Ground state of a quantum graph with one independent loop and five Dirichlet ends

The wires are AB, AD, BC, BE, EF, FG, GH, IJ, AO, DO, IO, JO of length 1; DF, GI, JK, EO of length 2. On each, the Hamiltonian is −d²/dx². At an end marked O, ψ = 0. At the vertices A to K, ψ is continuous and its outgoing slopes add up to zero. Bound the lowest level λ₁.

Bounds are rounded outwards (lower ones down, upper ones up), and the tabulated energies are rounded up. Gaps come from the printed bounds.

The total length is 20, and cutting BC, GH or JK would isolate a part from O, so rearrangement onto an interval with one free end gives λ₁ ≥ π²/1600 ≥ 0.00616.

The torsion function w solves −w″ = 1. Its vertex values, named after the vertices, obey Σ(own − neighbour's)/ℓ = Σℓ/2, summed over a vertex's wires, of lengths ℓ:

6A − 2B − 2D = 3
−2A + 6B − 2C − 2E = 3
−2B + 2C = 1
−2A + 5D − F = 4
−2B + 5E − 2F = 4
−D − 2E + 5F − 2G = 4
−2F + 5G − 2H − I = 4
−2G + 2H = 1
−G + 5I − 2J = 4
−2I + 5J − K = 4
−J + K = 2

So (A, B, C, D, E, F, G, H, I, J, K) = (36, 57, 62, 36, 58, 68, 74, 79, 36, 33, 53)/10.

wire | ℓ | w, with x from the first end | maximum | ∫w | ∫w²
AB | 1 | 18/5 + 13x/5 − x²/2 | 57/10 at B | 71/15 | 22.77
AD | 1 | 18/5 + x/2 − x²/2 | 149/40 at x = 1/2 | 3.6833 | 13.57
BC | 1 | 57/10 + x − x²/2 | 31/5 at C | 181/30 | 36.42
BE | 1 | 57/10 + 3x/5 − x²/2 | 147/25 at x = 3/5 | 35/6 | 34.03
DF | 2 | 18/5 + 13x/5 − x²/2 | 34/5 at F | 166/15 | 62.99
EF | 1 | 29/5 + 3x/2 − x²/2 | 34/5 at F | 6.3833 | 40.83
FG | 1 | 34/5 + 11x/10 − x²/2 | 37/5 at G | 7.1833 | 51.63
GH | 1 | 37/5 + x − x²/2 | 79/10 at H | 116/15 | 59.83
GI | 2 | 37/5 − 9x/10 − x²/2 | 37/5 at G | 35/3 | 70.51
IJ | 1 | 18/5 + x/5 − x²/2 | 3.620 at x = 1/5 | 53/15 | 12.49
JK | 2 | 33/10 + 2x − x²/2 | 53/10 at K | 139/15 | 43.65
AO | 1 | 18/5 − 31x/10 − x²/2 | 18/5 at A | 1.8833 | 4.63
DO | 1 | 18/5 − 31x/10 − x²/2 | 18/5 at D | 1.8833 | 4.63
EO | 2 | 29/5 − 19x/10 − x²/2 | 29/5 at E | 97/15 | 26.56
IO | 1 | 18/5 − 31x/10 − x²/2 | 18/5 at I | 1.8833 | 4.63
JO | 1 | 33/10 − 14x/5 − x²/2 | 33/10 at J | 26/15 | 3.91

For a positive function, the least value of −w″/w is a lower bound (Barta), so λ₁ ≥ 1/max w ≥ 0.1265. As a trial state, w gives λ₁ ≤ ∫w/∫w² ≈ 90.97/493.1, at most 0.1845.

Grounding one more vertex (ψ = 0 there) gives a lowest level of at most λ₂. The new torsion function peaks at 6.895 for A, 6.328 for B, 7.059 for C, 6.629 for D, 5.228 for E, 103/22 for F, 4.585 for G, 5.252 for H, 5.993 for I, 7.118 for J and 7.594 for K. With G grounded it has A = 189/71, B = 290/71, C = 651/142, D = 341/142, E = 249/71, F = 381/142, H = 1/2, I = 7/4, J = 19/8, K = 35/8 and peaks at C, so Barta gives λ₂ ≥ 0.218.

With more digits, the energy of w is 90.9667/493.077 ≈ 0.18449, and its variance is 20/493.077 − 0.18449² ≈ 0.00653. Temple's bound is 0.18449 − 0.00653/(0.218 − 0.18449), which leaves nothing. Each further step solves −v″ = w and replaces w by v. The table gives its energy and variance, and Temple's bound both with λ₂ ≥ 0.218 and with λ₂ ≥ 0.322, which an exact count of levels proves.

step | upper | variance | lower, with 0.218 | with 0.322 | smaller gap/upper | time so far
1 | 0.1845 | 0.00653 | no bound | 0.1370 | 26% | <1 ms
2 | 0.1797 | 0.000185 | 0.1748 | 0.1783 | 0.78% | 2 ms
3 | 0.179113 | 3.2×10⁻⁵ | 0.17829 | 0.17888 | 0.13% | 4 ms
4 | 0.178984 | 7.66×10⁻⁶ | 0.178787 | 0.178930 | 0.030% | 6 ms